A correlation in the repulsive lattice gas on the hyperhoneycomb lattice

The infinite hyperhoneycomb lattice has sites A, B, C and D in each cell (x,y,z). The bonds are A–B, A–B(0,−1,0), A–D(0,0,−1), B–C, C–D, C–D(−1,0,0) and their translates, where a bare letter means cell 0. Each site holds n = 0 or 1 particles. The Boltzmann weight has a factor (1/3)^(nᵢnⱼ) for each bond and (1/2)^nᵢ for each site. Bound ⟨nᵢnⱼ⟩ on sites A and B, averaged over the lattice's symmetries, in any periodic Gibbs state.

Bounds are rounded outwards (lower ones down, upper ones up), and the gaps between them come from the printed numbers.

Averaging over lattice symmetries keeps a state Gibbs. In a Gibbs state any finite set of free sites has Boltzmann probabilities given its boundary (the Dobrushin–Lanford–Ruelle equations), but the boundary's distribution is unknown. So any quantity's average lies between its least and greatest conditional mean, and terms that average to zero by symmetry may be added to it first. The tables give these conditional means, with one boundary state for each distinct row of means, and in each ⟨X⟩ is the wanted average.

Let site 0 = A be free, with the boundary 1 = B, 2 = B(0,−1,0), 3 = D(0,0,−1). Take X = (n₀n₁ + n₀n₂)/2, Y = n₀, V = (n₁ + n₂)/2 and W = n₃. By symmetry ⟨Y⟩ = ⟨V⟩ and ⟨Y⟩ = ⟨W⟩.
boundary | odds 0:1 | X | Y | V | W | X + (1/55)(Y − V) − (1/216)(Y − W) | X + (4/37)(Y − V) − (1/58)(Y − W)
000 | 2:1 | 0 | 1/3 | 0 | 0 | 161/35640 | 0.030
001 | 6:1 | 0 | 1/7 | 0 | 1 | 0.007 | 0.030
010 | 6:1 | 1/14 | 1/7 | 1/2 | 0 | 0.064 | 228/7511
011 | 18:1 | 1/38 | 1/19 | 1/2 | 1 | 0.023 | −0.006
110 | 18:1 | 1/19 | 1/19 | 1 | 0 | 0.035 | −0.051
111 | 54:1 | 1/55 | 1/55 | 1 | 1 | 0.005 | −0.071
X + (1/55)(Y − V) − (1/216)(Y − W) is least at 000, so ⟨X⟩ ≥ 161/35640. X + (4/37)(Y − V) − (1/58)(Y − W) is greatest at 010, so ⟨X⟩ ≤ 228/7511.

Let sites 0 = B(0,−1,0) and 1 = A be free, with the boundary 2 = A(0,−1,0), 3 = C(0,−1,0), 4 = B, 5 = D(0,0,−1). Take X = n₀n₁, Y = (n₀ + n₁)/2, V = (n₂ + n₃ + n₄ + n₅)/4 and W = (n₀n₂ + n₁n₄)/2. By symmetry ⟨Y⟩ = ⟨V⟩ and ⟨X⟩ = ⟨W⟩.
boundary | odds 00:01:10:11 | X | Y | V | W | X − (2/27)(Y − V) | X − (1/42)(Y − V) − (11/103)(X − W)
0000 | 12:6:6:1 | 1/25 | 7/25 | 0 | 0 | 0.0193 | 449/15450
0001 | 36:6:18:1 | 1/61 | 13/61 | 1/4 | 0 | 7/366 | 0.016
0010 | 36:6:18:1 | 1/61 | 13/61 | 1/4 | 7/122 | 7/366 | 0.022
0011 | 108:6:54:1 | 1/169 | 31/169 | 1/2 | 7/338 | 0.029 | 0.015
0101 | 108:18:18:1 | 1/145 | 19/145 | 1/2 | 0 | 0.034 | 0.015
0110 | 108:18:18:1 | 1/145 | 19/145 | 1/2 | 19/290 | 0.034 | 0.022
0111 | 324:18:54:1 | 1/397 | 37/397 | 3/4 | 19/794 | 0.051 | 0.020
1010 | 108:18:18:1 | 1/145 | 19/145 | 1/2 | 19/145 | 0.034 | 0.029
1011 | 324:18:54:1 | 1/397 | 37/397 | 3/4 | 37/397 | 0.051 | 0.028
1111 | 972:54:54:1 | 1/1081 | 55/1081 | 1 | 55/1081 | 0.071 | 0.029
X − (2/27)(Y − V) is least at 0001 and 0010, so ⟨X⟩ ≥ 7/366. X − (1/42)(Y − V) − (11/103)(X − W) is greatest at 0000, so ⟨X⟩ ≤ 449/15450.

Let sites 0 = A, 1 = B and 2 = A(0,1,0) be free, with the boundary 3 = B(0,−1,0), 4 = D(0,0,−1), 5 = C, 6 = B(0,1,0), 7 = D(0,1,−1). Take X = (n₀n₁ + n₁n₂)/2, Y = (n₀ + n₂)/2, V = (n₁ + n₃ + n₄ + n₅ + n₆ + n₇)/6 and W = n₅. By symmetry ⟨Y⟩ = ⟨V⟩ and ⟨Y⟩ = ⟨W⟩.
boundary | X | Y | V | W | X − (2/69)(Y − V) − (1/58)(Y − W) | X − (2/89)(Y − V) − (1/173)(Y − W)
00000 | 7/211 | 61/211 | 49/1266 | 0 | 0.0209 | 0.026
00001 | 13/511 | 103/511 | 46/219 | 0 | 0.022 | 0.024
00011 | 31/1411 | 0.162 | 0.379 | 0 | 0.025 | 0.026
00100 | 7/535 | 169/535 | 0.182 | 1 | 0.021 | 0.014
00101 | 13/1267 | 0.223 | 127/362 | 1 | 0.027 | 0.018
00111 | 31/3463 | 0.180 | 0.519 | 1 | 0.033 | 0.021
01001 | 19/1243 | 0.117 | 0.382 | 0 | 0.021 | 0.021
01011 | 37/3439 | 0.079 | 299/543 | 0 | 0.023 | 0.021
01101 | 19/3007 | 0.132 | 0.520 | 1 | 0.033 | 0.020
01111 | 37/8227 | 0.090 | 0.688 | 1 | 0.038 | 0.023
11011 | 55/9523 | 0.042 | 0.720 | 0 | 0.025 | 0.021
11111 | 0.0024 | 0.0480 | 0.8557 | 1 | 0.042 | 0.0261
X − (2/69)(Y − V) − (1/58)(Y − W) is least at 00000, so ⟨X⟩ ≥ 0.0209. X − (2/89)(Y − V) − (1/173)(Y − W) is greatest at 11111, so ⟨X⟩ ≤ 0.0261.

Using every such identity gives a linear program for the boundary states' probabilities. Each row below adds one set of free sites, which replaces any that it contains. Gaps are relative to |⟨nᵢnⱼ⟩|, which is 0.0226 at the last row's midpoint.
region added | unknowns | ⟨nᵢnⱼ⟩ ≥ | ⟨nᵢnⱼ⟩ ≤ | gap | time
each single site | 6 | 0.004 | 0.031 | 119% | <0.01 s
B(0,−1,0), A | 10 | 0.0206 | 0.0264 | 26% | <0.01 s
D(0,0,−1), A | 16 | 0.0206 | 0.0264 | 26% | <0.01 s
A, B, A(0,1,0) | 26 | 0.0215 | 0.0243 | 12% | 0.01 s
B(0,−1,0), C(0,−1,0), A | 44 | 0.0216 | 0.0234 | 8.0% | 0.02 s
B(0,−1,0), A, B, A(0,1,0) | 60 | 0.0220 | 0.0233 | 5.8% | 0.03 s
A, B, A(0,1,0), B(0,1,0), A(0,2,0) | 96 | 0.0220 | 0.0232 | 5.3% | 0.07 s
B(0,−1,0), A, B, A(0,1,0), B(0,1,0), A(0,2,0) | 160 | 0.0220 | 0.0232 | 5.3% | 0.2 s
A, B, A(0,1,0), B(0,1,0), A(0,2,0), B(0,2,0), A(0,3,0) | 296 | 0.0220 | 0.0232 | 5.3% | 0.8 s
B(0,−1,0), A, B, A(0,1,0), B(0,1,0), A(0,2,0), B(0,2,0), A(0,3,0) | 552 | 0.0220 | 0.0232 | 5.3% | 4 s

In row 8, the range is [0.0050, 0.0335] from one region and its own symmetries alone, [0.0216, 0.0251] with identities between single sites and [0.0220, 0.0232] with those between pairs. With the weight (1/3)^(nᵢnⱼ) changed to w^(nᵢnⱼ), row 8 gives [0.0069, 0.0078] at w = 1/8, [0.0118, 0.0130] at w = 1/5, [0.0378, 0.0386] at w = 1/2 and [0.0574, 0.0577] at w = 2/3.